Weighted clusters for the spin-1/2 XXZ model on the pendant-spin trillium lattice, J = (1, 1), Δ = 2

Spins 1/2 sit on the infinite trillium lattice with one extra site hanging from every site. Its 3D cell has eight sites (A1 to A4, B1 to B4), and A2(0,0,−1) is A2 shifted by (0,0,−1) cells. Each cell's 16 bonds form two symmetry classes:
class 1, J₁ = 1: A1–A2, A1–A2(0,0,−1), A1–A3, A1–A3(0,1,0), A1–A4, A1–A4(1,0,0), A2–A3, A2–A3(1,0,0), A2–A4(1,0,1), A2–A4(1,−1,1), A3–A4(0,−1,0), A3–A4(0,−1,1) (making a connected net)
class 2, J₂ = 1: A1–B1, A2–B2, A3–B3, A4–B4 (to the pendant sites, making dimers)
H = Σ J (SˣᵢSˣⱼ + SʸᵢSʸⱼ + Δ SᶻᵢSᶻⱼ) counts each bond once, with Δ = 2 and ħ = 1. Bound the ground-state energy per site, e.

Bounds are rounded outwards (lower ones down, upper ones up). Unless stated otherwise, gaps and percentages come from the printed numbers.

Let t₁, t₂ be the means of ⟨SˣSˣ + SʸSʸ⟩ over each class and z₁, z₂ those of ⟨SᶻSᶻ⟩ over each class. Then e = 1.5 t₁ + 0.5 t₂ + 3z₁ + z₂. One bond splits by its total Sᶻ, with levels −1, 0, 0.5. Term by term, e ≥ −2 × 1 = −2.0000.

Any state bounds e from above. These repeat a unit along the given cell vectors, perhaps with commuting or disjoint gates on top, so that interval arithmetic can evaluate them on the infinite lattice.
optimized unit | repeated by | e ≤
24 unentangled spins | (1,0,0) (0,1,0) (0,0,3) | −0.5056
16 spins with 32 commuting gates exp(−iθSᶻSᶻ), one a bond, in local axes | (1,0,0) (0,1,0) (0,0,2) | −0.6284
one 16-site cluster | (1,0,0) (0,1,0) (0,0,2) | −0.6270
one 16-site cluster joined by two 4-site gates | (1,0,0) (0,1,0) (0,0,2) | −0.6378

For Anderson's cluster bound, spread one cell's total couplings, 12 for t₁, 4 for t₂, 24 for z₁ and 8 for z₂, over the matching terms in a cluster, to make an operator W. Averaged over its symmetry copies, ⟨W⟩ = 8e in the ground state, so e ≥ λ/8 for its lowest eigenvalue λ. The weights can be tuned, and other terms added with weights that cancel over equivalent places, since neither changes that average. These are six of 44 clusters tried with tuned weights, each the best trade-off of bound and simplicity in its size range, except V, picked as a weaker contrast:
I, a class-2 bond with three of its six neighbours: A1, B1, A2(0,0,−1), A4(1,0,0), A2
II, A1 with six of its seven neighbours: A1, A2(0,0,−1), A4(1,0,0), A2, A3, A3(0,1,0), B1
III, A1 with its seven neighbours and one further site: A1, A2(0,0,−1), A4(1,0,0), A2, A3, A3(0,1,0), A4, B1, B2(0,0,−1)
IV, A1 with its seven neighbours and four further sites: A1, A2(0,0,−1), A4(1,0,0), A2, A3, A3(0,1,0), A4, B1, B2(0,0,−1), B2, B3, B3(0,1,0)
V, a class-1 triangle with nine of its 15 neighbours: A1, A2, A3, B1, B2, B3, A1(0,−1,0), A1(0,0,1), A2(−1,0,0), A2(0,0,−1), A3(1,0,0), A3(0,1,0)
VI, A1 with its seven neighbours and six further sites: A1, B1, A2, A3, A4, A2(0,0,−1), A3(0,1,0), A4(1,0,0), B2, B3, B4, B2(0,0,−1), B3(0,1,0), B4(1,0,0)

The table has certified lower bounds on e, with the number of free weights in brackets. The gap is from a row's best bound to the best trial state's energy, relative to that energy's magnitude, 0.6378.
cluster | sites | bonds by class | equal weights | tuned weights | added pair terms | added four-site terms | gap | seconds
I | 5 | 4+1 | −0.9803 | −0.8101 (6) | −0.7967 (10) | −0.7965 (16) | 25% | 0.1
II | 7 | 7+1 | −0.9625 | −0.7598 (12) | −0.7546 (30) | not run | 18% | 0.2
III | 9 | 9+2 | −0.9009 | −0.7354 (18) | −0.7258 (50) | not run | 14% | 0.9
IV | 12 | 9+5 | −0.7984 | −0.7274 (12) | −0.7205 (44) | not run | 13% | 14
V | 12 | 9+3 | −0.9844 | −0.7845 (2) | −0.7594 (6) | not run | 19% | 0.7
VI | 14 | 9+7 | −0.7854 | −0.7259 (4) | −0.7196 (10) | not run | 13% | 9
On VI, tuned weights close 40% of the gap from −0.7854 and added pair terms 4.3%. The 9 sites of III beat the 12 of V by 0.0336.

Number the sites of IV from 1 to 12. Each row's terms share its weight evenly.
for | terms | equal weight | mean in a ground state of that W | tuned weight
t₁ | 1–2, 1–6 | 8/3 | −0.013 | 3.64
t₁ | 1–3, 1–7 | 8/3 | −0.140 | 3.49
t₁ | 1–4, 1–5 | 8/3 | −0.087 | 3.6
t₁ | 2–3, 6–7 | 8/3 | −0.242 | 0.8
t₁ | 4–5 | 4/3 | −0.136 | 0.47
t₂ | 1–8 | 0.8 | −0.248 | 3.1
t₂ | 2–9, 6–12 | 1.6 | −0.376 | 0.47
t₂ | 4–10, 5–11 | 1.6 | −0.397 | 0.43
z₁ | 1–2, 1–6 | 16/3 | 0.016 | 6.02
z₁ | 1–3, 1–7 | 16/3 | −0.125 | 5.43
z₁ | 1–4, 1–5 | 16/3 | −0.066 | 6.38
z₁ | 2–3, 6–7 | 16/3 | −0.128 | 3.9
z₁ | 4–5 | 8/3 | −0.085 | 2.27
z₂ | 1–8 | 1.6 | −0.188 | 7.6
z₂ | 2–9, 6–12 | 3.2 | −0.197 | 0.09
z₂ | 4–10, 5–11 | 3.2 | −0.224 | 0.31
Equal weights let z₁ be −0.128 on 2–3 but 0.016 on the equivalent 1–2. Tuning gives these two terms the weights 2.0 and 3.0, and both means become −0.071 in a mixture of the tuned W's lowest states. For total Sᶻ = 0, 1, 2, 3, 4, W's lowest levels are −5.8196, −5.8190, −5.7270, −5.6437, −5.5323, and no other sector goes below the least of them. With these rounded weights, interval Cholesky factorization proves W ≥ −5.8196, so e ≥ −0.7275. The table's −0.7274 comes from a separate certificate, with the weights tuned to seven decimals.

That optimum still tells apart operators that the lattice makes equivalent. Added terms equalize the sets (a), (b) and (c) in turn, each the best of up to four tried, using 14 of the 32 further free weights.
set | added terms | mean just before its turn | weight
(a) | SˣSˣ + SʸSʸ on 8–9, 8–12 | −0.068 | 0.36
(a) | SˣSˣ + SʸSʸ on 8–10, 8–11 | −0.075 | 0
(a) | SˣSˣ + SʸSʸ on 10–11 | −0.089 | −0.36
(b) | SˣSˣ + SʸSʸ on 1–9, 1–12 | 0.057 | −0.61
(b) | SˣSˣ + SʸSʸ on 1–10, 1–11 | 0.061 | −0.75
(b) | SˣSˣ + SʸSʸ on 2–8, 6–8 | 0.058 | 1.5
(b) | SˣSˣ + SʸSʸ on 3–8, 7–8 | 0.057 | 0.81
(b) | SˣSˣ + SʸSʸ on 3–9, 7–12 | 0.050 | −0.53
(b) | SˣSˣ + SʸSʸ on 4–8, 5–8 | 0.056 | 0.78
(b) | SˣSˣ + SʸSʸ on 4–11, 5–10 | 0.035 | −1.2
(c) | Sᶻ₁Sᶻ₉, Sᶻ₁Sᶻ₁₂ | 0.061 | −1.86
(c) | Sᶻ₁Sᶻ₁₀, Sᶻ₁Sᶻ₁₁ | 0.066 | −2.96
(c) | Sᶻ₂Sᶻ₈, Sᶻ₆Sᶻ₈ | 0.068 | 2.9
(c) | Sᶻ₃Sᶻ₈, Sᶻ₇Sᶻ₈ | 0.069 | 3.18
(c) | Sᶻ₃Sᶻ₉, Sᶻ₇Sᶻ₁₂ | 0.058 | −1.38
(c) | Sᶻ₄Sᶻ₈, Sᶻ₅Sᶻ₈ | 0.068 | 2.27
(c) | Sᶻ₄Sᶻ₁₁, Sᶻ₅Sᶻ₁₀ | 0.054 | −2.15
The 16 earlier weights are now 3.68, 3.69, 3.69, 0.58, 0.36, 3.1, 0.4, 0.5, 6.44, 8.01, 6.62, 2.14, 0.79, 8.53, −0.15, −0.38. With this rounding, W ≥ −5.7768, so e ≥ −0.7221, a gain of 0.0054. With unrounded weights, the three steps bring 5%, 16% and 79% of the gain. The table's −0.7205 comes from a separate certificate, with all 44 free weights tuned to seven decimals.

The best lower bound is the table's entry for VI with added pair terms, whose certificate isn't printed. So −0.7196 ≤ e ≤ −0.6378, which is 0.1322 to 0.2140 below the unentangled state's −0.5056. Diagonalizing 16 sites with periods (1,1,0) (1,0,1) (0,1,1) gives an uncertified −0.6325, which the upper bound rules out for the infinite lattice.
uncertified mean | optimum of cluster VI | best trial state | difference × coefficient in e
t₁ | −0.0790 | −0.0405 | 0.0578
t₂ | −0.3398 | −0.2798 | 0.0300
z₁ | −0.0715 | −0.0665 | 0.0150
z₂ | −0.2166 | −0.2375 | −0.0209
The last column adds up to 0.0819, which differs from cluster VI's gap of 0.0818 owing to rounding.

Retuning cluster IV, without added terms, at other values of Δ gives these bounds, beside its uncertified means:
Δ | e ≥ | t₁ | t₂ | z₁ | z₂
0.5 | −0.4492 | −0.12 | −0.39 | −0.04 | −0.17
1 | −0.5293 | −0.11 | −0.38 | −0.05 | −0.19
1.5 | −0.6237 | −0.10 | −0.36 | −0.06 | −0.20
2.5 | −0.8372 | −0.07 | −0.33 | −0.07 | −0.22
3 | −0.9509 | −0.07 | −0.32 | −0.08 | −0.23
4 | −1.1855 | −0.05 | −0.31 | −0.08 | −0.24
Used as a trial state at another Δ, the original ground state has energy e + (1.5 z₁ + 0.5 z₂)(Δ − 2), which can't be below that row's bound. Since e ≤ −0.6378, Δ = 4 gives 1.5 z₁ + 0.5 z₂ ≥ (−1.1855 + 0.6378)/2 ≥ −0.274 and Δ = 0.5 gives 1.5 z₁ + 0.5 z₂ ≤ (−0.4492 + 0.6378)/(−1.5) ≤ −0.125.